Handy–Bessis bounds for the potential −r² + 2r⁴ inside a hard wall at r = 6 (three dimensions, ℓ = 2)

A particle in three dimensions has H = p² + V(r) inside a hard wall at r = 6, with V = −r² + 2r⁴ and ħ = 2m = 1. Its angular momentum is ℓ = 2. Bound the lowest level of this sector, E₀.

Bounds, including derived ones, are rounded outwards (lower ones down, upper ones up). Widths and widening factors come from the printed numbers.

The reduced radial function u obeys −u″ + Uu = Eu, with U = 6r⁻² − r² + 2r⁴, and vanishes at the origin like r³. The lowest state has no node, so μₜ = ∫rᵗ Gu dr, with G = r³, are the moments of a positive measure. For a test function Gh, (H − E)Gh = GR with
  R = −h″ − 6r⁻¹h′ + (2r⁴ − r² − E)h.
At E = E₀, ∫GRu dr = −σh(6), where σ = r³ |u′| at r = 6. Taking h = rᵗ gives
  2μₜ₊₄ − μₜ₊₂ − Eμₜ − t(t + 5)μₜ₋₂ + σ·6ᵗ = 0
With μ₀ = 1, in terms of E, μ₁, μ₋₁, μ₂, μ₃ and μ₄,
  σ = E + μ₂ − 2μ₄
  μ₅ = −3E + 0.5Eμ₁ + 3μ₋₁ − 3μ₂ + 0.5μ₃ + 6μ₄
  μ₆ = 7 − 18E − 18μ₂ + 0.5Eμ₂ + 36.5μ₄
  μ₇ = −109.5E + 12μ₁ + 0.25Eμ₁ + 1.5μ₋₁ − 109.5μ₂ + 0.25μ₃ + 0.5Eμ₃ + 219μ₄

Their Hankel matrix must be positive, also when weighted by 6r⁻¹ − 1. For instance,
  μ₃μ₅ − μ₄² = −3Eμ₃ + 0.5Eμ₁μ₃ − 3μ₂μ₃ + 0.5μ₃² + 6μ₃μ₄ + 3μ₃μ₋₁ − μ₄² ≥ 0
Where that fails, some h has R > 0 and is not negative at a wall, which the integral above forbids at E₀. At E = 9,
  h = r² − 4r + 4.2
  h′ = 2r − 4
  h″ = 2
  R = 2r⁶ − 8r⁵ + 7.4r⁴ + 4r³ − 13.2r² + 36r − 51.8 + 24r⁻¹
R is positive for 0 < r < 6, with minimum 0.39 at r ≈ 1.02. As h > 0 too, the local energy E + R/h exceeds E, and E₀ > 9 (Barta).
At E = 12.2,
  h = r⁸ − 16r⁷ + 106r⁶ − 374r⁵ + 750.5r⁴ − 847.8r³ + 523.2r² − 226.13r + 110.396
  h′ = 8r⁷ − 112r⁶ + 636r⁵ − 1870r⁴ + 3002r³ − 2543.4r² + 1046.4r − 226.13
  h″ = 56r⁶ − 672r⁵ + 3180r⁴ − 7480r³ + 9006r² − 5086.8r + 1046.4
  R = 2r¹² − 32r¹¹ + 211r¹⁰ − 732r⁹ + 1382.8r⁸ − 1126.4r⁷ − 1101.3r⁶ + 6302.34r⁵ − 16454.508r⁴ + 29269.29r³ − 33511.436r² + 23105.986r − 8671.6312 + 1356.78r⁻¹
R is positive for 0 < r < 6, with minimum 0.012 at r ≈ 1.76. Also h > 0, so E₀ > 12.2.
At E = 16,
  h = r⁴ − 5.7r³ + 9.6r² − 1.7r − 5.32
  h′ = 4r³ − 17.1r² + 19.2r − 1.7
  h″ = 12r² − 34.2r + 19.2
  R = 2r⁸ − 11.4r⁷ + 18.2r⁶ + 2.3r⁵ − 36.24r⁴ + 92.9r³ − 184.28r² + 164r − 49.28 + 10.2r⁻¹
R is positive for 0 < r < 6, with minimum 0.085 at r ≈ 1.57. Here h(6) = 394.88, and h changes sign at r ≈ 1.83. Kept only where h < 0, so that hR < 0, the test function is a trial state of energy below E, so E₀ < 16.
At E = 12.4,
  h = −r⁸ + 20r⁷ − 148r⁶ + 536r⁵ − 992r⁴ + 810r³ − 86r² − 22r − 205.35
  h′ = −8r⁷ + 140r⁶ − 888r⁵ + 2680r⁴ − 3968r³ + 2430r² − 172r − 22
  h″ = −56r⁶ + 840r⁵ − 4440r⁴ + 10720r³ − 11904r² + 4860r − 172
  R = −2r¹² + 40r¹¹ − 295r¹⁰ + 1052r⁹ − 1823.6r⁸ + 836r⁷ + 2759.2r⁶ − 9180.4r⁵ + 21744.1r⁴ − 36822r³ + 36983.75r² − 19167.2r + 3750.34 + 132r⁻¹
R is positive for 0 < r < 6, with minimum 0.17 at r ≈ 1.52. Here h(6) = 67846.65, and h changes sign at r ≈ 2.23, so E₀ < 12.4.
The table has the best bounds found as more moments are used, each with an exactly checked h. Diagonalization guides the search for E. The interval's width is relative to the first excitation energy in this sector, E₁ − E₀ ≈ 12.0.

moments up to | matrix size | E₀ | width | seconds
r⁴ | 3 | ≥ −0.2 | — | 0.05
r⁶ | 4 | ≥ 10.0 | — | 0.08
r⁸ | 5 | [10.9, 15.2] | 0.36 | 0.1
r¹⁰ | 6 | [11.88, 12.59] | 0.059 | 0.1
r¹² | 7 | [12.218, 12.36] | 0.012 | 0.1
r¹⁴ | 8 | [12.251, 12.276] | 0.0021 | 0.2
r¹⁶ | 9 | [12.2659, 12.2701] | 3.5×10⁻⁴ | 0.2
r²⁰ | 11 | [12.267256, 12.26741] | 1.3×10⁻⁵ | 0.3
r²⁴ | 13 | [12.2672926, 12.267300] | 6.2×10⁻⁷ | 0.4
r²⁸ | 15 | [12.2672939, 12.2672942] | 2.5×10⁻⁸ | 0.5

With moments up to r¹⁰: leaving out the matrix weighted by 6r⁻¹ − 1 widens the interval to [6.9, 19.2], by a factor of 17. Leaving out the sign of σ widens the interval to [11.6, 13.3], by a factor of 2.4.

E₀ is concave in the coefficient of r⁴ in V, with slope ⟨r⁴⟩. The same method gives E₀ ≥ 12.010343 at 1.9 and E₀ ≥ 12.514946 at 2.1. The chords to E₀ ≤ 12.2672942 at 2 put ⟨r⁴⟩ in [2.476, 2.570], and diagonalization gives 2.522.

Let E* be the lowest level for ℓ = 3. With test functions r⁴ h, and now μₜ = ∫rᵗ r⁴ u dr and σ = r⁴ |u′| at r = 6,
  R = −h″ − 8r⁻¹h′ + (2r⁴ − r² − E)h
  2μₜ₊₄ − μₜ₊₂ − Eμₜ − t(t + 7)μₜ₋₂ + σ·6ᵗ = 0
  σ = E + μ₂ − 2μ₄
  μ₅ = −3E + 0.5Eμ₁ + 4μ₋₁ − 3μ₂ + 0.5μ₃ + 6μ₄
  μ₆ = 9 − 18E − 18μ₂ + 0.5Eμ₂ + 36.5μ₄
At E = 16.4,
  h = −r⁶ + 40r⁵ − 280r⁴ + 700r³ − 380r² − 947r + 1082.6
  h′ = −6r⁵ + 200r⁴ − 1120r³ + 2100r² − 760r − 947
  h″ = −30r⁴ + 800r³ − 3360r² + 4200r − 760
  R = −2r¹⁰ + 80r⁹ − 559r⁸ + 1360r⁷ − 463.6r⁶ − 3250r⁵ + 7215.2r⁴ − 12933r³ + 17469.4r² − 5469.2r − 10914.64 + 7576r⁻¹
R is positive for 0 < r < 6, with minimum 0.78 at r ≈ 1.88. Also h > 0, so E* > 16.4.
At E = 17.4,
  h = r⁶ − 12r⁵ + 58.3r⁴ − 144.2r³ + 184.7r² − 105.52r + 12.98
  h′ = 6r⁵ − 60r⁴ + 233.2r³ − 432.6r² + 369.4r − 105.52
  h″ = 30r⁴ − 240r³ + 699.6r² − 865.2r + 369.4
  R = 2r¹⁰ − 24r⁹ + 115.6r⁸ − 276.4r⁷ + 293.7r⁶ + 141.96r⁵ − 1251.16r⁴ + 3334.6r³ − 5791.96r² + 6162.048r − 3550.452 + 844.16r⁻¹
R is positive for 0 < r < 6, with minimum 0.013 at r ≈ 1.58. Here h(6) = 3782.66, and h changes sign at r ≈ 0.165 and 2.21, so E* < 17.4.
Moments up to r²⁸ put E* in [17.1375587, 17.1375591], and E* − E₀ in [4.8702645, 4.8702652].